Which excitation classes a density-matrix bound needs: furazan (C₂H₂N₂O), (8e, 7o)

The model geometry is planar C2v, with these bond lengths in Å: C1–C2 1.42; C1–N2, C2–N1 1.30; each N–O 1.33; C1–H1, C2–H2 1.07. Angles: N2–C1–C2 108°, H1–C1–C2 130°. H is the Coulomb Hamiltonian of 8 electrons in the 7 natural orbitals of a ¹A₁ CASSCF/def2-SVP solution, with 14 inner orbitals (8 a₁, 6 b₂) kept full. This finite model is defined by its integrals in double precision, and its lower bounds say nothing about the continuum.

Orbitals (C2v labels; main atomic weights):
1 (b₁): π(N–O); O 2p 83%, N 2p 16%
2 (a₁): σ(C1–C2); C 2p 74%, C 2s 23%
3 (b₁): π(C–C, C–N); C 2p 75%, N 2p 21%
4 (a₂): π(C–N); N 2p 74%, C 2p 25%
5 (b₁): π*(C–N, N–O); N 2p 62%, C 2p 25%
6 (a₂): π*(C–C, C–N); C 2p 75%, N 2p 25%
7 (b₂): σ*(C1–C2); C 2p 55%, C 2s 39%

The determinant Φ with occupations |2222000⟩ lies at −260.3338 hartree. E is H's lowest singlet eigenvalue, in millihartree (mEh) from there, and −E will be called the correlation energy. If operators are sorted by whether each index is filled or empty in Φ, which classes tighten the lower bound?

Energy bounds are rounded outwards (lower ones down, upper ones up). The gaps and percentages that follow come from the printed numbers.

⟨H⟩ is linear in the one- and two-electron density matrices (the moments), so its minimum under conditions that every state obeys is a lower bound, here certified in interval arithmetic. The minimizing moments are called the optimum. With annihilators a, occupations n = a†a and their total N, ⟨B†B⟩ ≥ 0 for any linear combination B of monomials aa (D), a†a† (Q) or a†a (G). For aaa (T1) or a†aa (T2), the three-electron terms cancel in ⟨B†B + BB†⟩ ≥ 0. The moments are spin-invariant, and obey the sum rules ⟨X(N − 8)⟩ = ⟨XS_z⟩ = 0 for X = 1 or a†a.

Full CI (139 ¹A₁ functions) gives a state Ψ with the leading weights |2222000⟩ 0.905, |2220200⟩ 0.033, |2211110⟩ 0.029, |2202020⟩ 0.0072, |2112011⟩ 0.0053, |2022002⟩ 0.0046 and occupations 1.993, 1.983, 1.939, 1.890, 0.116, 0.062, 0.017. Ψ proves E ≤ −89.452 and is numerically exact, so a lower bound's gap to that is its own slack. DQG gives E ≥ −98.99 in 0.07 s, a gap of 9.538 mEh, or 11% of the correlation energy.

Write o for an annihilator on the filled orbitals 1, 2, 3 and 4, and v for one on the empty 5, 6 and 7. The column Φ has ⟨B†B⟩, or ⟨B†B + BB†⟩, in Φ for a monomial B on distinct spin orbitals. Moments are uncertified. Barring one class of monomials from the B of DQG gives:
class | monomials | Φ | E ≥ without it | factor on the gap
oo (D) | C(8,2) = 28 | 1 | −100.71 | ×1.18
ov (D) | 8×6 = 48 | 0 | −99.76 | ×1.08
vv (D) | C(6,2) = 15 | 0 | −100.75 | ×1.18
o†o† (Q) | C(8,2) = 28 | 0 | −107.77 | ×1.92
o†v† (Q) | 8×6 = 48 | 0 | −105.45 | ×1.68
v†v† (Q) | C(6,2) = 15 | 1 | −104.34 | ×1.56
o†o (G) | 8×8 = 64 | 0 | −144.8 | ×5.80
o†v (G) | 8×6 = 48 | 0 | −268.6 | ×18.8
v†o (G) | 6×8 = 48 | 1 | −228.8 | ×14.6
v†v (G) | 6×6 = 36 | 0 | −146.1 | ×5.94

Without vv, the optimum violates D, for example on orbitals 4 [π(C–N)], 5 [π*(C–N, N–O)] and 7 [σ*(C1–C2)]. Take B₁ = a₄↓a₄↑, B₂ = a₅↓a₅↑ and B₃ = a₇↓a₇↑.
rounded mean of | Ψ | optimum
B₁†B₁ = n₄↑n₄↓ | 0.929 | 0.933
B₂†B₂ = n₅↑n₅↓ | 0.042 | 0.040
B₃†B₃ = n₇↑n₇↓ | 0.005 | 0.007
B₁†B₂ = a†₄↑a†₄↓a₅↓a₅↑ | −0.179 | −0.190
B₁†B₃ = a†₄↑a†₄↓a₇↓a₇↑ | −0.001 | −0.005
B₂†B₃ = a†₅↑a†₅↓a₇↓a₇↑ | 0.001 | −0.016
For B = B₁ + 4B₂ + 3B₃, the last column gives ⟨B†B⟩ = 0.933 + 16×0.040 + 9×0.007 − 8×0.190 − 6×0.005 − 24×0.016 = −0.298, against 0.232 in Ψ.

Without o†o†, the optimum violates Q, for example on orbitals 4 [π(C–N)] and 5 [π*(C–N, N–O)]. Take B₁ = a†₅↑a†₅↓ and B₂ = a†₄↑a†₄↓.
rounded mean of | Ψ | optimum
B₁†B₁ = (1−n₅↑)(1−n₅↓) = 1 − n₅↑ − n₅↓ + n₅↑n₅↓ | 0.926 | 0.914
B₂†B₂ = (1−n₄↑)(1−n₄↓) = 1 − n₄↑ − n₄↓ + n₄↑n₄↓ | 0.039 | 0.026
B₁†B₂ = a₅↓a₅↑a†₄↑a†₄↓ = a†₄↑a†₄↓a₅↓a₅↑ | −0.179 | −0.184
In the last column the cross term's size exceeds the Cauchy–Schwarz limit √(0.914×0.026) = 0.154. For B = B₁ + 4B₂, ⟨B†B⟩ = 0.914 + 16×0.026 − 8×0.184 = −0.142, against 0.118 in Ψ.

Without o†v, the optimum violates G, for example on orbitals 2 [σ(C1–C2)], 5 [π*(C–N, N–O)], 6 [π*(C–C, C–N)] and 7 [σ*(C1–C2)]. Take B₁ = a†₇↓a₂↓, B₂ = a†₂↑a₇↑ and B₃ = a†₅↓a₆↓.
rounded mean of | Ψ | optimum
B₁†B₁ = n₂↓(1−n₇↓) = n₂↓ − n₂↓n₇↓ | 0.991 | 0.942
B₂†B₂ = (1−n₂↑)n₇↑ = n₇↑ − n₂↑n₇↑ | 0.008 | 0.057
B₃†B₃ = (1−n₅↓)n₆↓ = n₆↓ − n₅↓n₆↓ | 0.027 | 0.025
B₁†B₂ = a†₂↓a₇↓a†₂↑a₇↑ = a†₂↑a†₂↓a₇↓a₇↑ | −0.071 | −0.232
B₁†B₃ = a†₂↓a₇↓a†₅↓a₆↓ = −a†₂↓a†₅↓a₇↓a₆↓ | −0.001 | −0.044
B₂†B₃ = a†₇↑a₂↑a†₅↓a₆↓ = −a†₅↓a†₇↑a₆↓a₂↑ | 0.000 | −0.054
For B = B₁ + 3B₂ + 3B₃, the last column gives ⟨B†B⟩ = 0.942 + 9×0.057 + 9×0.025 − 6×0.232 − 6×0.044 − 18×0.054 = −0.948, against 0.874 in Ψ.

Now add one three-index class to DQG. An eigenvalue is the least value of a condition's mean square over B with coefficients of norm 1, here at the DQG optimum (– if above −10⁻⁵).
class | monomials | Φ | eigenvalue | E ≥ | gap closed
ooo (T1) | C(8,3) = 56 | 1 | – | −98.99 | 0%
oov (T1) | C(8,2)×6 = 168 | 0 | −0.0042 | −96.68 | 24%
ovv (T1) | 8×C(6,2) = 120 | 0 | −0.0043 | −97.47 | 16%
vvv (T1) | C(6,3) = 20 | 1 | – | −98.99 | 0%
o†oo (T2) | 8×C(8,2) = 224 | 0 | −0.00079 | −98.98 | 0.1%
o†ov (T2) | 8×8×6 = 384 | 0 | −0.0059 | −96.16 | 30%
o†vv (T2) | 8×C(6,2) = 120 | 1 | – | −98.99 | 0%
v†oo (T2) | 6×C(8,2) = 168 | 1 | – | −98.99 | 0%
v†ov (T2) | 6×8×6 = 288 | 0 | −0.0050 | −96.72 | 24%
v†vv (T2) | 6×C(6,2) = 90 | 0 | −0.00029 | −98.99 | 0%

Within o†ov, the DQG optimum violates T2, for example on orbitals 2 [σ(C1–C2)], 4 [π(C–N)] and 7 [σ*(C1–C2)]. For B = a†₄↑a₇↑a₂↑ (braces are anticommutators), {B†, B} = n₂↑(1−n₄↑)n₇↑ + (1−n₂↑)n₄↑(1−n₇↑) = n₄↑ − n₂↑n₄↑ + n₂↑n₇↑ − n₄↑n₇↑ has the mean 0.0008 in Ψ, but −0.0017 in that optimum. Alone, this inequality gives E ≥ −98.91, closing 0.8% of the gap.

Two classes in the same B also bring their cross terms. The best six of the 21 pairs within T1 or T2:
pair | their separate shares | E ≥ | gap closed
oov with ovv | 24% and 16% | −93.53 | 57%
o†ov with v†ov | 30% and 24% | −93.65 | 56%
o†oo with v†ov | 0.1% and 24% | −94.29 | 49%
o†ov with v†vv | 30% and 0% | −94.42 | 48%
o†ov with v†oo | 30% and 0% | −94.82 | 44%
o†vv with v†ov | 0% and 24% | −95.21 | 40%

Across oov and ovv, the DQG optimum violates T1, for example on orbitals 3 [π(C–C, C–N)], 4 [π(C–N)], 5 [π*(C–N, N–O)] and 6 [π*(C–C, C–N)]. Take B₁ = a₆↓a₆↑a₄↑, B₂ = a₅↓a₅↑a₄↑ and B₃ = a₅↓a₄↑a₃↑.
rounded mean of | Ψ | DQG
{B₁†, B₁} = n₄↑n₆↑n₆↓ + (1−n₄↑)(1−n₆↑)(1−n₆↓) = 1 − n₄↑ − n₆↑ − n₆↓ + n₄↑n₆↑ + n₄↑n₆↓ + n₆↑n₆↓ | 0.0413 | 0.0351
{B₂†, B₂} = n₄↑n₅↑n₅↓ + (1−n₄↑)(1−n₅↑)(1−n₅↓) | 0.0100 | 0.0108
{B₃†, B₃} = n₃↑n₄↑n₅↓ + (1−n₃↑)(1−n₄↑)(1−n₅↓) | 0.0068 | 0.0066
{B₁†, B₂} = [n₄↑ + (1−n₄↑)]a†₆↑a†₆↓a₅↓a₅↑ = a†₆↑a†₆↓a₅↓a₅↑ | 0.0165 | 0.0198
{B₁†, B₃} = −[n₄↑ + (1−n₄↑)]a†₆↑a†₆↓a₅↓a₃↑ = −a†₆↑a†₆↓a₅↓a₃↑ | −0.0012 | 0.0008
{B₂†, B₃} = −[n₄↑n₅↓ − (1−n₄↑)(1−n₅↓)]a†₅↑a₃↑ = (1 − n₄↑ − n₅↓)a†₅↑a₃↑ | −0.0005 | −0.0021
For B = B₁ − 2B₂ − B₃, the last column gives ⟨B†B + BB†⟩ = 0.0351 + 4×0.0108 + 0.0066 − 4×0.0198 − 2×0.0008 − 4×0.0021 = −0.0043, against 0.0225 in Ψ. Alone, this 3×3 block gives E ≥ −98.97, closing 0.2% of the gap.

Across o†ov and v†ov, the DQG optimum violates T2, for example on orbitals 3 [π(C–C, C–N)], 4 [π(C–N)], 5 [π*(C–N, N–O)] and 6 [π*(C–C, C–N)]. Take B₁ = a†₅↓a₆↑a₄↑, B₂ = a†₃↓a₆↑a₄↑, B₃ = a†₄↓a₅↑a₄↑ and B₄ = a†₆↓a₅↑a₄↑.
rounded mean of | Ψ | DQG
{B₁†, B₁} = n₄↑(1−n₅↓)n₆↑ + (1−n₄↑)n₅↓(1−n₆↑) = n₅↓ − n₄↑n₅↓ + n₄↑n₆↑ − n₅↓n₆↑ | 0.0440 | 0.0372
{B₂†, B₂} = (1−n₃↓)n₄↑n₆↑ + n₃↓(1−n₄↑)(1−n₆↑) | 0.0422 | 0.0370
{B₃†, B₃} = n₄↑(1−n₄↓)n₅↑ + (1−n₄↑)n₄↓(1−n₅↑) | 0.0201 | 0.0168
{B₄†, B₄} = n₄↑n₅↑(1−n₆↓) + (1−n₄↑)(1−n₅↑)n₆↓ | 0.0101 | 0.0107
{B₁†, B₂} = −[n₄↑n₆↑ − (1−n₄↑)(1−n₆↑)]a†₃↓a₅↓ = (1 − n₄↑ − n₆↑)a†₃↓a₅↓ | −0.0001 | 0.0007
{B₁†, B₃} = [n₄↑ + (1−n₄↑)]a†₄↓a†₆↑a₅↓a₅↑ = a†₄↓a†₆↑a₅↓a₅↑ | 0.0005 | 0.0000
{B₁†, B₄} = −[n₄↑ + (1−n₄↑)]a†₆↑a†₆↓a₅↓a₅↑ = −a†₆↑a†₆↓a₅↓a₅↑ | −0.0165 | −0.0198
{B₂†, B₃} = −[n₄↑ + (1−n₄↑)]a†₄↓a†₆↑a₅↑a₃↓ = −a†₄↓a†₆↑a₅↑a₃↓ | 0.0267 | 0.0248
{B₂†, B₄} = [n₄↑ + (1−n₄↑)]a†₆↑a†₆↓a₅↑a₃↓ = a†₆↑a†₆↓a₅↑a₃↓ | −0.0012 | 0.0008
{B₃†, B₄} = −[n₄↑n₅↑ − (1−n₄↑)(1−n₅↑)]a†₆↓a₄↓ = (1 − n₄↑ − n₅↑)a†₆↓a₄↓ | −0.0009 | −0.0021
For B = B₁ − B₂ + 2B₃ + 2B₄, the last column gives ⟨B†B + BB†⟩ = 0.0372 + 0.0370 + 4×0.0168 + 4×0.0107 − 2×0.0007 + 4×0.0000 − 4×0.0198 − 4×0.0248 − 4×0.0008 − 8×0.0021 = −0.0156, against 0.0340 in Ψ. Alone, this 4×4 block gives E ≥ −98.91, closing 0.8% of the gap.

From the best pair, classes are added according to the eigenvalue that they expose at the last optimum.
added | eigenvalue | spin-adapted operators | E ≥ | gap over −E | DQG gap closed | seconds
oov, ovv | −0.0051 | 114 | −93.53 | 4.6% | 57% | 0.1
ooo | −0.0027 | 138 | −92.07 | 2.9% | 73% | 0.1
vvv | −0.00059 | 147 | −91.85 | 2.7% | 75% | 0.1
o†ov | −0.00055 | 291 | −91.74 | 2.6% | 76% | 0.2
v†oo | −0.0014 | 357 | −91.50 | 2.3% | 79% | 0.3
v†vv | −0.00078 | 393 | −91.028 | 1.8% | 83% | 0.3
o†oo | −0.00037 | 481 | −90.830 | 1.5% | 86% | 0.4
v†ov | −0.00041 | 589 | −90.011 | 0.62% | 94% | 0.7
o†vv | −0.00017 | 637 | −89.753 | 0.34% | 97% | 0.6

With 18% of the operators, oov and ovv bring 59% of what all of T1 and T2 bring.